Certifying the spin gap of an 11-site piece of the square lattice in the Hubbard model

The sites, with one orbital each, lie on a square grid:

 1   2   3
 4   5   6   7   8
 9  10      11

The 13 nearest-neighbour bonds are 1–2–3, 4–5–6–7–8, 9–10, 1–4, 2–5, 3–6, 4–9, 5–10 and 7–11. The Hamiltonian is H = −t Σ hᵢⱼ + Σ εᵢnᵢ + U Σ nᵢ↑nᵢ↓, where hᵢⱼ = Σσ (c†ᵢσ cⱼσ + h.c.) hops along a bond. Here t = 1 and U = 6, so energies are in units of t. The site energy εᵢ is −1 on site 2, and 0 elsewhere.

For six electrons in this finite lattice model, E(S) is the lowest energy with total spin S. Which spin lies lowest, and by how much?

Bounds are rounded outwards (lower ones down, upper ones up). Gaps and ratios come from the rounded numbers.

The one-electron levels are −2.9448, −1.7958, −1.5429, −0.8448, −0.2062, 0 (twice), 0.8000, 1.1251, 1.7927 and 2.6166, so six free electrons close a shell below a gap of 0.6981. Site by site, the frontier orbitals are (0.14, 0.53, 0.31, −0.31, −0.16, −0.06, −0.24, −0.15, −0.46, −0.40, −0.15) at −1.5429 and (0.53, 0.13, −0.28, 0.32, −0.27, −0.37, 0.24, 0.28, 0.01, −0.31, 0.28) at −0.8448.

S | multiplets | free electrons | E(S) ≤ (Lanczos vector)
0 | 9,075 | −12.57 | −9.621
1 | 13,068 | −11.87 | −9.411
2 | 4,620 | −10.28 | −8.767
3 | 462 | −7.33 | −7.334

The trial states suggest Δ = E(1) − E(0) ≈ 0.210, but a positive lower bound on Δ needs a lower bound on E(1) above −9.621. We minimize ⟨H⟩ over moments for which ⟨A†B⟩ is a positive semidefinite matrix, and verify the dual solution in interval arithmetic. The sector enters as ⟨A†Z⟩ = 0 for Z = Σnᵢ − 6 and the total Sᶻ − S and S⁺, which annihilate a multiplet's top state. Moments are averaged over the symmetry (8↔11). Rung 0 draws A and B from 1, cᵢσ, nᵢ, nᵢ↑nᵢ↓, cᵢ↑cᵢ↓ and the spins Sᵢ, and each later rung adds a family, all together with adjoints, spin-rotated images and i ↔ j.

rung | added | moments | seconds | E(0) ≥ | E(1) ≥ | Δ ≥ | Δ ≤
0 | – | 341 and 625 | 0.4 | −12.536 | −11.869 | −2.248 | 3.125
1 | nᵢ↓cᵢ↑ on the 11 sites | 478 and 899 | 0.9 | −10.812 | −10.430 | −0.809 | 1.401
2 | Sᶻᵢcⱼ↑ + S⁻ᵢcⱼ↓ on the 13 bonds | 1113 and 2230 | 6.6 | −10.062 | −9.856 | −0.235 | 0.651
3 | c†ᵢσ cⱼσ′ and cᵢσ cⱼσ′ on the 13 bonds | 1760 and 3955 | 28 | −10.027 | −9.771 | −0.150 | 0.616

No rung proves Δ > 0: the last leaves 0.360 between the bounds on E(1), which is 1.7 times the expected gap. The differences of each rung's two lower bounds, 0.382, 0.206 and 0.256 from rung 1 on, are only estimates. At rung 1, a rotation-invariant mixture with only ⟨S²⟩ ≥ 2 has 478 moments and gives E(1) ≥ −10.812, a loss of 0.382. Keeping Sᶻ = 1 but dropping the condition on S⁺ gives −10.430, with no loss at these digits.

Some uncertified moments at rung 3, beside the symmetry-averaged trial states', are:

moment | S = 0, optimum | S = 0, trial | S = 1, optimum | S = 1, trial
⟨Sᶻ₁⟩ | 0.000 | 0.000 | 0.170 | 0.211
⟨Sᶻ₂⟩ | 0.000 | 0.000 | 0.129 | 0.166
⟨Sᶻ₃⟩ | 0.000 | 0.000 | 0.101 | 0.130
⟨Sᶻ₄⟩ | 0.000 | 0.000 | 0.075 | 0.077
⟨Sᶻ₅⟩ | 0.000 | 0.000 | 0.008 | −0.013
⟨Sᶻ₆⟩ | 0.000 | 0.000 | 0.073 | 0.059
⟨Sᶻ₇⟩ | 0.000 | 0.000 | 0.082 | 0.029
⟨Sᶻ₈⟩ | 0.000 | 0.000 | 0.068 | 0.044
⟨h₁₂⟩ | 0.843 | 0.840 | 0.778 | 0.740
⟨h₁₄⟩ | 0.721 | 0.519 | 0.787 | 0.749
⟨h₂₃⟩ | 0.875 | 0.948 | 0.780 | 0.710
⟨h₂₅⟩ | 0.635 | 0.600 | 0.656 | 0.661
⟨h₃₆⟩ | 0.799 | 0.734 | 0.814 | 0.776
⟨h₄₅⟩ | 0.691 | 0.780 | 0.623 | 0.615
⟨h₄₉⟩ | 0.803 | 0.861 | 0.755 | 0.724
⟨h₅₆⟩ | 0.605 | 0.514 | 0.643 | 0.603
electrons per orbital at −1.7958 | 1.736 | 1.761 | 1.610 | 1.748
electrons per orbital at −1.5429 | 1.401 | 1.663 | 1.140 | 0.992
electrons per orbital at −0.8448 | 0.545 | 0.142 | 0.889 | 0.951
electrons per orbital at −0.2062 | 0.185 | 0.195 | 0.232 | 0.115

For other values of U the first rungs give these lower bounds on Δ.

U | E(0) ≤ | E(1) ≤ | difference | rung 1 | rung 2
−8 | −28.827 | −23.761 | 5.066 | 3.708 | 4.022
−2 | −15.156 | −13.929 | 1.227 | 0.744 | 0.893
1 | −11.692 | −11.153 | 0.539 | 0.409 | 0.476
2 | −11.030 | −10.603 | 0.427 | 0.069 | 0.260
4 | −10.148 | −9.859 | 0.289 | −0.467 | −0.048
8 | −9.286 | −9.126 | 0.160 | −1.027 | −0.352
16 | −8.680 | −8.608 | 0.072 | −1.417 | −0.559